Frustrating spins 5/2 on an edge-capped tetrahedron

All 5 sites have spin s = 5/2. H = Σ J Sᵢ·Sⱼ over 8 bonds:
J = 1 on 1–2, 1–5, 2–3, 2–4
J = x on 1–3, 1–4, 2–5, 3–4
As x rises from 0, bound the first point x* at which the ground state's total spin changes.

Bounds are rounded outwards (lower ones down, upper ones up), and the intercepts and slopes of the states' lines are rounded up. Percentages come from the printed bounds.

Write H = A + xB. For x ≤ 0, Lieb–Mattis applies to the sublattices {1,3,4} and {2,5}, of spins 3×5/2 = 15/2 and 2×5/2 = 5, so S = 5/2. Let E be the lowest energy with S = 5/2, and F that of the other 12 sectors. Certified diagonalization (<0.1 s) gives, at x = 0:
S | multiplets | energy ≥ | slope ⟨B⟩ ≤
1/2 | 45 | −23.974 | 10.482
3/2 | 84 | −26.413 | 16.714
5/2 | 111 | −28.867 | 23.967
7/2 | 120 | −27.784 | 22.054
9/2 | 115 | −26.181 | 20.154
11/2 | 100 | −23.866 | 18.751
The 7 sectors left out have energy ≥ −20.637.

Split B into solvable pieces, with S(…) summing spins:
  0.5 S(1,3,4)² ≥ 0.5×(1/2)×(3/2) = 0.375
  S₂·S₅ ≥ −(5/2)×(5/2 + 1) = −8.75
Subtract the squares' s(s+1) terms, 1.5×8.75 = 13.125. So B ≥ 0.375 − 8.75 − 13.125 = −21.5. By Weyl, F ≥ −27.784 − 21.5x while E's state at x = 0 gives E ≤ −28.866 + 23.967x, so x* ≥ 1.082/45.467 ≥ 0.0237.

E and F are concave, so they lie above their chords and below their states' lines ⟨A⟩ + x⟨B⟩. The spin holds while one of E's lines is under F's chords, and has changed once one of F's lines is under E's chords. A coarse scan first finds the spin changed at x = 1.5, so start there.
x = 1.5: E ≥ −37.729 with line −14.041 − 15.791x, and F ≥ −38.995 (S = 3/2) with line −11.479 − 18.343x.
  −28.866 + 23.967x minus F's chord is −1.082 at 0 and 46.0795 at 1.5, so x* ≥ 1.5×1.082/47.1615 ≥ 0.034.
  −11.479 − 18.343x minus E's chord is 17.388 at 0 and −1.2645 at 1.5, so x* ≤ 1.5×17.388/18.6525 ≤ 1.40.
x = 1: E ≥ −30.001 with line −14.999 − 14.999x, and F ≥ −30.001 (S = 3/2) with line −12.499 − 17.499x.
  −28.866 + 23.967x minus F's chord is −1.082 at 0 and 25.102 at 1, so x* ≥ 1×1.082/26.184 ≥ 0.041.
  −12.499 − 17.499x minus E's chord is 0.003 at 1 and −1.0185 at 1.5, so x* ≤ 1 + 0.5×0.003/1.0215 ≤ 1.01.
x = 0.5: E ≥ −23.11 with line −17.531 − 11.155x, and F ≥ −22.25 (S = 7/2) with line −19.882 − 4.734x.
  −28.866 + 23.967x minus F's chord is −1.082 at 0 and 5.3675 at 0.5, so x* ≥ 0.5×1.082/6.4495 ≥ 0.083.
x = 0.3: E ≥ −22.365 with line −26.256 + 12.974x, and F ≥ −22.374 (S = 7/2) with line −25.063 + 8.968x.
  −28.866 + 23.967x minus F's chord is −1.082 at 0 and 0.6981 at 0.3, so x* ≥ 0.3×1.082/1.7801 ≥ 0.18.
  −25.063 + 8.968x minus E's chord is 3.804 at 0 and −0.0076 at 0.3, so x* ≤ 0.3×3.804/3.8116 ≤ 0.30.
x = 0.25: E ≥ −23.1999 with line −28.0314 + 19.3262x, and F ≥ −22.9487 (S = 7/2) with line −26.4075 + 13.8355x.
  [0, 0.25] is safe: at worst, where two of E's lines meet at 0.8346/4.6408, −24.555 < −24.306.
  −26.256 + 12.974x minus F's chord is −0.0638 at 0.25 and 0.0102 at 0.3, so x* ≥ 0.25 + 0.05×0.0638/0.074 ≥ 0.2931.
  −25.063 + 8.968x minus E's chord is 0.3789 at 0.25 and −0.0076 at 0.3, so x* ≤ 0.25 + 0.05×0.3789/0.3865 ≤ 0.2991.
x = 0.295: E ≥ −22.4321 with line −26.5454 + 13.9438x, and F ≥ −22.4198 (S = 7/2) with line −25.2221 + 9.5x.
  [0.25, 0.295] is safe: at worst, at 0.295, −22.431 < −22.420.
  −26.5454 + 13.9438x minus F's chord is −0.012179 at 0.295 and 0.01174 at 0.3, so x* ≥ 0.295 + 0.005×0.012179/0.023919 ≥ 0.2975.
  −25.2221 + 9.5x minus E's chord is 0.0125 at 0.295 and −0.0071 at 0.3, so x* ≤ 0.295 + 0.005×0.0125/0.0196 ≤ 0.2982.

So 0.2975 ≤ x* ≤ 0.2982. The width is 0.24% of the lower end, and Weyl's bound reached 8.0% of that end. To first order in x, S = 3/2 would cross at (−26.413 + 28.867)/(23.967 − 16.714) ≈ 0.338. Classical spins start to cant near 0.250. Further diagonalization finds a ground state with S = 7/2 at x = 0.299; S = 5/2 at x = 0.5; S = 3/2 or 5/2 (tied to rounding) at x = 1; S = 3/2 at x = 1.5; S = 1/2 at x = 2, 3, 5 and 10.